The 0–0 Franck–Condon factor for ²⁷Al³¹P → ²⁷Al³¹P⁺

In the photoionization of ²⁷Al³¹P, each electronic state has a vibrational Hamiltonian H = −B d²/dρ² + V on ρ = r/rₑ > 0, where r is the bond length and z = 1 − 1/ρ. In cm⁻¹, for the reduced mass 14.42 u, without rotation or electron spin:

²⁷Al³¹P (³Π): rₑ = 2.223 Å, B = 0.2366, V = 221900z² − 314000z³ − 189000z⁴ + 112000z⁵ + 5700000z⁶, fitted to B3LYP/def2-TZVPP energies from 1.98 to 2.64 Å.
²⁷Al³¹P⁺ (⁴Σ⁻): rₑ = 2.502 Å, B = 0.1867, V = 78500z² − 220000z³ + 158000z⁴ + 182000z⁵ + 1400000z⁶, fitted to B3LYP/def2-TZVPP energies from 2.26 to 3.00 Å.

Outside those ranges each V is only made to keep a single well. These rounded numbers define the problem. Use energy bounds to enclose q, the squared overlap in r of the two exact ground states. All claims are about this model, not about experiment.

Bounds, including any figure marked "at least", are rounded outwards (lower ones down, upper ones up), with Eckart's ε − L and α rounded up, and β − L down. Percentages, ratios and ⟨V⟩ (as ε less the kinetic energy) come from the printed numbers, but ε − L for several functions does not.

If a trial state has energy ε, and L ≤ E₀ and ε < β ≤ E₁, then Eckart's inequality limits its angle α from the ground state: sin²α ≤ (ε − L)/(β − L), in radians. A better L is Temple's, ε − σ²/(β − ε), where σ² is the energy variance. Kratzer's potential D(z − η)² supplies a first L, and β, through its levels D(1 − η)²(1 − g/n²), with g = D/B and n = v + ½ + √(g + ¼).

For ²⁷Al³¹P, V ≥ 155900(z − 0.00035)² − 0.07 (g = 658920) gives L = 191.7, and V ≥ 156000(z − 0.001)² − 1 gives β = 572.6. The state ρ^966.06 exp(−964ρ) has kinetic energy 0.2366·964²/1931.12 = 113.857 and ⟨V⟩ ≈ 114.583, so ε ≤ 228.440. Then sin²α ≤ 36.8/380.9, and α ≤ 0.317. Its energy variance is 81.78, so Temple's bound is L = 228.201, which gives sin²α ≤ 0.239/344.3 and α ≤ 0.0264. On a grid, uncertified, α = 0.0066.

For ²⁷Al³¹P⁺, V ≥ 41860(z − 0.0009)² − 0.08 (g = 224210) gives L = 88.0, and V ≥ 42400(z − 0.003)² − 1 gives β = 263.1. The state ρ^645.1 exp(−642ρ) has kinetic energy 0.1867·642²/1289.2 = 59.689 and ⟨V⟩ ≈ 60.487, so ε ≤ 120.176. Then sin²α ≤ 32.2/175.1, and α ≤ 0.444. Its energy variance is 132.7, so Temple's bound is L = 119.247, which gives sin²α ≤ 0.929/143.8 and α ≤ 0.0805. On a grid, uncertified, α = 0.016.

In r the trial states decay as exp(−433.64822r) and exp(−256.59472r), and peak at 2.2278 and 2.5141 Å. With I(n, k) = Γ(n)/kⁿ their overlap is

I(1612.16, 690.24294)/√(I(1933.12, 867.29644)·I(1291.2, 513.18944)) ≈ 0.0592 ≈ cos 1.5116.

Angles between states obey the triangle inequality, so with Temple's bounds the exact states are 1.5116 ± 0.1069 apart, and 0.000 ≤ q ≤ 0.028. The table's later rows mix in neighbouring powers of ρ, equally on both sides, and θ is the angle between the two trial states.

functions | L from | ε − L of ²⁷Al³¹P | α of ²⁷Al³¹P | ε − L of ²⁷Al³¹P⁺ | α of ²⁷Al³¹P⁺ | θ | q | width/0.003158 | time
1 | Kratzer | 36.8 | 0.317 | 32.2 | 0.444 | 1.5116 | [0.00, 0.54] | 17100% | –
1 | Temple | 0.239 | 0.0264 | 0.929 | 0.0805 | 1.5116 | [0.000, 0.028] | 887% | 6 ms
3 | Temple | 0.237 | 0.0263 | 0.927 | 0.0804 | 1.5117 | [0.000, 0.028] | 887% | 8 ms
5 | Temple | 0.000173 | 0.000709 | 0.00446 | 0.00559 | 1.515138 | [0.0024, 0.0039] | 47% | 10 ms
7 | Temple | 4.98×10⁻⁶ | 0.000121 | 0.000149 | 0.00103 | 1.514943 | [0.00298, 0.00325] | 8.5% | 20 ms
9 | Temple | 1.13×10⁻⁷ | 1.82×10⁻⁵ | 1.86×10⁻⁵ | 0.000361 | 1.5149501 | [0.003073, 0.003158] | 2.7% | 30 ms

Three functions gain almost nothing over one. From 1 to 9 functions the sum of Temple's two gaps shrinks 62000-fold, but that of the angles, which go as their square roots, only 280-fold. In the last row ²⁷Al³¹P⁺ contributes 95% of the total. Harmonic states exp(−a(r − rₑ)²/2), with a₁ = 195.971 and a₂ = 103.583 Å⁻² and centres 0.279 Å apart, would give q = [2√(a₁a₂)/(a₁ + a₂)]·exp(−0.279²a₁a₂/(a₁ + a₂)) ≈ 0.00487, too high by at least 0.0017. In the Franck–Condon approximation, at least 99.6% of the transitions leave ²⁷Al³¹P⁺ vibrationally excited. The nine functions put the zero-point energies in [228.38001, 228.38002] and [119.99430, 119.99433], so it changes by an amount in [−108.3858, −108.3856] cm⁻¹.

Gaps and ratios use the printed bounds unless stated. Intermediate decimals and uncertified values are each rounded from full precision.